A one-dimensional mixture of one Bose gas and three Fermi gases with contact repulsion

Spinless particles fill an infinite line, with ħ = 1, total density 1 and pair potentials λc δ(x − x′). We bound the ground-state energy per particle, E, at λ = 0.02, 0.1, 1 and 5.

Species | Density | Mass | c with A | c with B | c with C | c with D
A (boson) | 0.1 | 1 | 3 | 3 | 0 | 3
B (fermion) | 0.2 | 1.25 | 3 | – | 3 | 3
C (fermion) | 0.3 | 4 | 0 | 3 | – | 1
D (fermion) | 0.4 | 0.5 | 3 | 3 | 1 | –

Bounds on E and e(γ) are rounded outwards (lower ones down, upper ones up). Gaps come from the printed numbers.

A Lieb–Liniger gas of density n, inverse mass μ and coupling g has the energy density μn³e(γ)/2, with γ = g/(μn). Here e rises from γ at weak coupling to π²/3, and is enclosed from its integral equation, at the unrounded γ. The lowest state of any symmetry is bosonic, so this is a lower bound for any set of species that share μ and g. Split H into such pieces, where the μ's of those that hold a species add to at most its 1/mass, and the g's of those that hold a pair to at most its λc. The pieces' energies add to a lower bound. Like fermions never meet, so their coupling counts as ∞.

λ | Piece | n | μ | g | γ | e(γ) ≥ | Energy
0.02 | ABD | 0.7 | 0.015 | 0.04 | 3.81 | 1.544 | 0.00397
0.02 | BCD | 0.9 | 0.0089 | 0.02 | 2.50 | 1.210 | 0.00393
0.02 | AD | 0.5 | 0.0038 | 0.02 | 10.5 | 2.346 | 0.00056
0.02 | BC | 0.5 | 0.016 | 0.04 | 5.00 | 1.768 | 0.00177
0.02 | B | 0.2 | 0.7601 | ∞ | ∞ | 3.289 | 0.01000
0.02 | C | 0.3 | 0.2251 | ∞ | ∞ | 3.289 | 0.00999
0.02 | D | 0.4 | 1.9723 | ∞ | ∞ | 3.289 | 0.20758
So E ≥ 0.2378. Unused coupling: AB 0.02.
0.1 | ABD | 0.7 | 0.076 | 0.2 | 3.76 | 1.533 | 0.0200
0.1 | BCD | 0.9 | 0.045 | 0.1 | 2.47 | 1.202 | 0.0197
0.1 | AD | 0.5 | 0.019 | 0.1 | 10.5 | 2.346 | 0.0028
0.1 | BC | 0.5 | 0.081 | 0.2 | 4.94 | 1.758 | 0.0089
0.1 | B | 0.2 | 0.598 | ∞ | ∞ | 3.289 | 0.0079
0.1 | C | 0.3 | 0.124 | ∞ | ∞ | 3.289 | 0.0055
0.1 | D | 0.4 | 1.86 | ∞ | ∞ | 3.289 | 0.1958
So E ≥ 0.260. Unused coupling: AB 0.1.
1 | ABD | 0.7 | 0.55 | 2 | 5.19 | 1.800 | 0.1698
1 | BCD | 0.9 | 0.244 | 1 | 4.55 | 1.691 | 0.1504
1 | AD | 0.5 | 0.19 | 1 | 10.5 | 2.346 | 0.0279
1 | BC | 0.5 | 0.0058 | 2 | 690 | 3.270 | 0.0012
1 | B | 0.2 | 0.0002 | ∞ | ∞ | 3.289 | 3×10⁻⁶
1 | C | 0.3 | 0.0002 | ∞ | ∞ | 3.289 | 9×10⁻⁶
1 | D | 0.4 | 1.016 | ∞ | ∞ | 3.289 | 0.1069
So E ≥ 0.456. Unused coupling: AB 1.
5 | ABD | 0.7 | 0.55 | 10 | 26.0 | 2.838 | 0.268
5 | BCD | 0.9 | 0.25 | 5 | 22.2 | 2.773 | 0.253
5 | AD | 0.5 | 0.45 | 5 | 22.2 | 2.773 | 0.078
5 | D | 0.4 | 0.75 | ∞ | ∞ | 3.289 | 0.079
So E ≥ 0.67. Unused coupling: AB 5, BC 10.

From above, a group of species shares one Lieb–Liniger wavefunction, with μ averaged over its particles and g over its pairs. Groups that overlap are independent, and add the mean field λc n n′ for each two of their species. Separate domains divide the line; n is then the density inside one, and its energy is weighted by its share.

λ | Group | Domain (share) | n | μ | g | γ | e(γ) ≤ | Energy
0.02 | A | 1 (1) | 0.1 | 1 | 0.06 | 0.600 | 0.4259 | 0.00021
0.02 | B | 1 (1) | 0.2 | 0.8 | ∞ | ∞ | 3.290 | 0.01053
0.02 | C | 1 (1) | 0.3 | 0.25 | ∞ | ∞ | 3.290 | 0.01110
0.02 | D | 1 (1) | 0.4 | 2 | ∞ | ∞ | 3.290 | 0.21056
Mean field adds 0.01440, so E ≤ 0.2468.
0.1 | A | 1 (1) | 0.1 | 1 | 0.3 | 3.00 | 1.353 | 0.0007
0.1 | B | 1 (1) | 0.2 | 0.8 | ∞ | ∞ | 3.290 | 0.0105
0.1 | C | 1 (1) | 0.3 | 0.25 | ∞ | ∞ | 3.290 | 0.0111
0.1 | D | 1 (1) | 0.4 | 2 | ∞ | ∞ | 3.290 | 0.2106
Mean field adds 0.0720, so E ≤ 0.305.
1 | A | 1 (0.09) | 10/9 | 1 | 3 | 2.70 | 1.2702 | 0.0784
1 | BC | 2 (0.91) | 50/91 | 0.47 | ∞ | ∞ | 3.2899 | 0.1167
1 | D | 2 (0.91) | 40/91 | 2 | ∞ | ∞ | 3.2899 | 0.2543
Mean field adds 0.3956, so E ≤ 0.845.
5 | A | 1 (0.22) | 5/11 | 1 | 15 | 33.0 | 2.927 | 0.030
5 | C | 1 (0.22) | 15/11 | 0.25 | ∞ | ∞ | 3.290 | 0.229
5 | B | 2 (0.21) | 20/21 | 0.8 | ∞ | ∞ | 3.290 | 0.239
5 | D | 3 (0.57) | 40/57 | 2 | ∞ | ∞ | 3.290 | 0.648
So E ≤ 1.15.

Method | λ = 0.02 | λ = 0.1 | λ = 1 | λ = 5
E ≥, pieces of one species (0.03 s per λ) | 0.2323 | 0.232 | 0.233 | 0.23
E ≥, pieces of up to two species (0.09 s) | 0.2362 | 0.252 | 0.378 | 0.54
E ≥, pieces of up to three species (0.1 s) | 0.2378 | 0.260 | 0.456 | 0.67
E ≥, pieces of up to four species (0.1 s) | 0.2378 | 0.260 | 0.456 | 0.67
E ≤, all independent | 0.2468 | 0.305 | 0.954 | 3.84
E ≤, one group | 1.8671 | 1.868 | 1.868 | 1.87
E ≤, all apart | 1.1676 | 1.230 | 1.399 | 1.51
E ≤, best grouping | 0.2468 | 0.305 | 0.845 | 1.15
best gap/upper bound | 3.6% | 15% | 46% | 42%